Is the CCSD density matrix that of any state? HBS with B–S at 3.2 Å, (10e, 9o)

The model geometry is linear, with these bond lengths in Å: B–S 1.61; B–H 1.19. From there B–S is set to 3.2 Å, the pieces moving rigidly. H is the Coulomb Hamiltonian of 10 electrons in the 9 natural orbitals of a ¹A₁ CASSCF/cc-pVDZ solution, with 6 inner orbitals (4 a₁, 1 b₁, 1 b₂) kept full. This finite model is defined by its integrals in double precision, and its lower bounds say nothing about the continuum.

Orbitals (C2v labels; main atomic weights):
1 (a₁): S 3sσ
2 (a₁): σ(B–H); H 1s 46%, B 2s 37%
3 (b₁), 4 (b₂): S 3pπ
5 (a₁): σ(B–S); S 3p 40%, B 2p 30%
6 (a₁): σ*(B–S); S 3p 60%, B 2s 20%
7 (b₁), 8 (b₂): B 2pπ
9 (a₁): σ*(B–H); H 1s 50%, B 2p 34%

The determinant Φ with occupations |222220000⟩ lies at −422.4508 hartree. E is H's lowest singlet eigenvalue, in millihartree (mEh) from there, and −E will be called the correlation energy. Which positivity conditions do the CCSD moments break, and does that take the CCSD energy below E?

Energy bounds are rounded outwards (lower ones down, upper ones up), and the Hartree–Fock, MP2, CCSD and CCSD(T) energies towards E. The bounds' gaps, and the percentages that follow, come from the printed numbers.

⟨H⟩ is linear in the one- and two-electron density matrices (the moments), so its minimum under conditions that every state obeys is a lower bound, here certified in interval arithmetic. The minimizing moments are called the optimum. With annihilators a, occupations n = a†a and their total N, ⟨B†B⟩ ≥ 0 for any linear combination B of monomials aa (D), a†a† (Q) or a†a (G). For aaa (T1) or a†aa (T2), the three-electron terms cancel in ⟨B†B + BB†⟩ ≥ 0. The moments are spin-invariant, and obey the sum rules ⟨X(N − 10)⟩ = ⟨XS_z⟩ = 0 for X = 1 or a†a.

Full CI (1,436 ¹A₁ functions) gives a state Ψ with the leading weights |222220000⟩ 0.449, |221211100⟩ 0.083, |222111010⟩ 0.083, |221220100⟩ 0.059, |222120010⟩ 0.059, |221120110⟩ 0.043. Another singlet lies only about 11 mEh higher, so an optimum may resemble a mixture of states more than Ψ. Ψ proves E ≤ −187.74 and is numerically exact, so a lower bound's gap to that is its own slack. MP2, CCSD (iterated from the CISD amplitudes) and CCSD(T) are floating-point values for the same H, on the restricted Hartree–Fock solution that Φ relaxes to. Its HOMO–LUMO gap is 0.36 hartree. In mEh from Φ, it lies at −104.54, MP2 at −137.00, CCSD at −184.04 and CCSD(T) at −187.52. Counted from Hartree–Fock, as is usual, the correlation energy would be only 83.2 mEh, and the shares of −E below would be 2.3 times as large.

The CCSD moments are symmetrized matrix elements between its left (Λ) and right states. They obey the sum rules and give its energy, but since the two states differ, squares need not be positive. Like the optima, they are uncertified. In this selection, n with no arrow counts both spins, and S is an orbital's spin.
rounded mean of | Ψ | CCSD | DQG+T1+T2 | DQG
n₁ | 1.998 | 1.999 | 1.998 | 1.998
n₂ | 1.972 | 1.978 | 1.962 | 1.945
n₃, n₄ | 1.671 | 1.760 | 1.673 | 1.706
n₅ | 1.513 | 1.622 | 1.521 | 1.595
n₆ | 0.493 | 0.425 | 0.524 | 0.474
n₇, n₈ | 0.332 | 0.220 | 0.314 | 0.273
n₉ | 0.018 | 0.015 | 0.021 | 0.030
a†₆↑a†₆↓a₅↓a₅↑ | −0.267 | −0.168 | −0.274 | −0.296
a†₉↑a†₉↓a₂↓a₂↑ | −0.073 | −0.071 | −0.076 | −0.093
a†₇↑a†₇↓a₃↓a₃↑ | −0.066 | −0.043 | −0.068 | −0.078
S₃·S₇ | −0.135 | −0.106 | −0.129 | −0.111
S₆·S₇ | −0.068 | −0.079 | −0.062 | −0.050

An eigenvalue is the least value of a condition's mean square over B with coefficients of norm 1. For the CCSD moments:
condition | eigenvalue | its operator B
D | −0.025 | 0.74 a₇↑a₆↑ + 0.57 a₇↑a₅↑ − 0.32 a₆↑a₃↑ + 0.18 a₅↑a₃↑ + …
Q | −0.027 | 0.72 a†₃↑a†₅↑ − 0.58 a†₃↑a†₆↑ + 0.34 a†₅↑a†₇↑ + 0.18 a†₆↑a†₇↑ + …
G | −0.065 | 0.37 a†₅↑a₆↑ + 0.37 a†₅↓a₆↓ + 0.35 a†₃↑a₇↑ + 0.35 a†₃↓a₇↓ − 0.35 a†₄↑a₈↑ + …
T1 | −0.037 | 0.40 a₆↑a₅↓a₅↑ + 0.40 a₆↓a₆↑a₅↑ − 0.32 a₇↑a₆↑a₃↓ + 0.32 a₈↑a₆↑a₄↓ − 0.30 a₇↓a₇↑a₅↑ + …
T2 | −0.12 | 0.32 n₆↑a₅↑ − 0.27 n₅↑a₆↑ + 0.25 a†₅↓a₆↓a₅↑ + 0.25 a†₃↓a₇↓a₅↑ − 0.25 a†₄↓a₈↓a₅↑ + …

CCSD violates D, for example on orbitals 7, 8 [B 2pπ]. For B = a₈↑a₇↑, B†B = n₇↑n₈↑ has the mean 0.027 in Ψ, but −0.005 in CCSD.

CCSD violates Q, for example on orbitals 3, 4 [S 3pπ]. For B = a†₃↑a†₄↑, B†B = (1−n₃↑)(1−n₄↑) = 1 − n₃↑ − n₄↑ + n₃↑n₄↑ has the mean 0.025 in Ψ, but −0.005 in CCSD.

CCSD violates G, for example on orbitals 3 [S 3pπ] and 8 [B 2pπ]. For B = a†₃↑a₈↑, B†B = (1−n₃↑)n₈↑ = n₈↑ − n₃↑n₈↑ has the mean 0.027 in Ψ, but −0.005 in CCSD.

CCSD violates T1, for example on orbitals 1 [S 3sσ], 3 [S 3pπ], 5 [σ(B–S)], 6 [σ*(B–S)] and 7 [B 2pπ]. Take B₁ = a₅↑a₃↑a₁↑, B₂ = a₆↑a₃↑a₁↑, B₃ = a₇↑a₅↑a₁↑ and B₄ = a₇↑a₆↑a₁↑ (braces are anticommutators).
rounded mean of | Ψ | CCSD
{B₁†, B₁} = n₁↑n₃↑n₅↑ + (1−n₁↑)(1−n₃↑)(1−n₅↑) = 1 − n₁↑ − n₃↑ − n₅↑ + n₁↑n₃↑ + n₁↑n₅↑ + n₃↑n₅↑ | 0.633 | 0.710
{B₂†, B₂} = n₁↑n₃↑n₆↑ + (1−n₁↑)(1−n₃↑)(1−n₆↑) | 0.179 | 0.157
{B₃†, B₃} = n₁↑n₅↑n₇↑ + (1−n₁↑)(1−n₅↑)(1−n₇↑) | 0.099 | 0.067
{B₄†, B₄} = n₁↑n₆↑n₇↑ + (1−n₁↑)(1−n₆↑)(1−n₇↑) | 0.042 | 0.020
{B₁†, B₂} = [n₁↑n₃↑ − (1−n₁↑)(1−n₃↑)]a†₅↑a₆↑ = −(1 − n₁↑ − n₃↑)a†₅↑a₆↑ | 0.019 | 0.021
{B₁†, B₃} = −[n₁↑n₅↑ − (1−n₁↑)(1−n₅↑)]a†₃↑a₇↑ = (1 − n₁↑ − n₅↑)a†₃↑a₇↑ | −0.028 | −0.101
{B₁†, B₄} = [n₁↑ + (1−n₁↑)]a†₃↑a†₅↑a₇↑a₆↑ = a†₃↑a†₅↑a₇↑a₆↑ | −0.023 | −0.090
{B₂†, B₃} = [n₁↑ + (1−n₁↑)]a†₃↑a†₆↑a₇↑a₅↑ = a†₃↑a†₆↑a₇↑a₅↑ | 0.062 | 0.067
{B₂†, B₄} = −[n₁↑n₆↑ − (1−n₁↑)(1−n₆↑)]a†₃↑a₇↑ = (1 − n₁↑ − n₆↑)a†₃↑a₇↑ | 0.029 | 0.021
{B₃†, B₄} = [n₁↑n₇↑ − (1−n₁↑)(1−n₇↑)]a†₅↑a₆↑ = −(1 − n₁↑ − n₇↑)a†₅↑a₆↑ | −0.019 | −0.018
For B = B₁ − B₂ + 2B₃ + 3B₄, the last column gives ⟨B†B + BB†⟩ = 0.710 + 0.157 + 4×0.067 + 9×0.020 − 2×0.021 − 4×0.101 − 6×0.090 − 4×0.067 − 6×0.021 − 12×0.018 = −0.281, against 0.648 in Ψ.

CCSD violates T2, for example on orbitals 1 [S 3sσ], 3 [S 3pπ], 5 [σ(B–S)], 6 [σ*(B–S)] and 7 [B 2pπ]. Take B₁ = a†₁↓a₇↑a₆↑, B₂ = a†₁↓a₇↑a₅↑, B₃ = a†₁↓a₆↑a₃↑ and B₄ = a†₁↓a₅↑a₃↑.
rounded mean of | Ψ | CCSD
{B₁†, B₁} = (1−n₁↓)n₆↑n₇↑ + n₁↓(1−n₆↑)(1−n₇↑) = n₁↓ − n₁↓n₆↑ − n₁↓n₇↑ + n₆↑n₇↑ | 0.630 | 0.697
{B₂†, B₂} = (1−n₁↓)n₅↑n₇↑ + n₁↓(1−n₅↑)(1−n₇↑) | 0.177 | 0.145
{B₃†, B₃} = (1−n₁↓)n₃↑n₆↑ + n₁↓(1−n₃↑)(1−n₆↑) | 0.099 | 0.065
{B₄†, B₄} = (1−n₁↓)n₃↑n₅↑ + n₁↓(1−n₃↑)(1−n₅↑) | 0.043 | 0.020
{B₁†, B₂} = [(1−n₁↓)n₇↑ − n₁↓(1−n₇↑)]a†₆↑a₅↑ = −(n₁↓ − n₇↑)a†₆↑a₅↑ | −0.019 | −0.022
{B₁†, B₃} = −[(1−n₁↓)n₆↑ − n₁↓(1−n₆↑)]a†₇↑a₃↑ = (n₁↓ − n₆↑)a†₇↑a₃↑ | 0.029 | 0.102
{B₁†, B₄} = [(1−n₁↓) + n₁↓]a†₆↑a†₇↑a₅↑a₃↑ = a†₆↑a†₇↑a₅↑a₃↑ | −0.023 | −0.090
{B₂†, B₃} = [(1−n₁↓) + n₁↓]a†₅↑a†₇↑a₆↑a₃↑ = a†₅↑a†₇↑a₆↑a₃↑ | 0.062 | 0.067
{B₂†, B₄} = −[(1−n₁↓)n₅↑ − n₁↓(1−n₅↑)]a†₇↑a₃↑ = (n₁↓ − n₅↑)a†₇↑a₃↑ | −0.028 | −0.020
{B₃†, B₄} = [(1−n₁↓)n₃↑ − n₁↓(1−n₃↑)]a†₆↑a₅↑ = −(n₁↓ − n₃↑)a†₆↑a₅↑ | 0.019 | 0.017
For B = B₁ + B₂ − 2B₃ + 3B₄, the last column gives ⟨B†B + BB†⟩ = 0.697 + 0.145 + 4×0.065 + 9×0.020 − 2×0.022 − 4×0.102 − 6×0.090 − 4×0.067 − 6×0.020 − 12×0.017 = −0.302, against 0.654 in Ψ.

The lower bounds L are:
conditions | L | gap over −E | seconds
DQ | −1451.90 | 673% | 0.5
DQG | −212.53 | 13% | 0.5
DQG+T1 | −205.24 | 9.3% | 1.3
DQG+T1+T2 | −193.65 | 3.1% | 8.0
Each comes with an identity ⟨H⟩ − L = a sum of squares, which holds for any moments that obey the sum rules. Split by condition, the certificates found give, in mEh:
certificate | moments | D | Q | G | T1 | T2 | rounding | ⟨H⟩ − L
DQ | Ψ | 159.96 | 1104.18 | – | – | – | 0.02 | 1264.16
DQ | CCSD | 147.17 | 1120.69 | – | – | – | 0.00 | 1267.86
DQG | Ψ | 3.65 | 3.44 | 17.69 | – | – | 0.01 | 24.79
DQG | CCSD | 2.69 | 3.37 | 22.43 | – | – | 0.00 | 28.49
DQG+T1 | Ψ | 1.26 | 1.20 | 6.68 | 8.35 | – | 0.01 | 17.50
DQG+T1 | CCSD | 1.05 | 0.41 | 10.54 | 9.21 | – | −0.01 | 21.20
DQG+T1+T2 | Ψ | 0.87 | 0.19 | 0.09 | 0.19 | 4.56 | 0.01 | 5.91
DQG+T1+T2 | CCSD | 0.55 | 0.42 | 0.35 | 0.15 | 8.15 | −0.01 | 9.61

CCSD is at least 3.70 mEh above E (about 2.0% of −E), although no state has its moments. CCSD(T) is at least 0.22 mEh above E (about 0.12% of −E). MP2 is at least 50.74 mEh above E (about 27% of −E).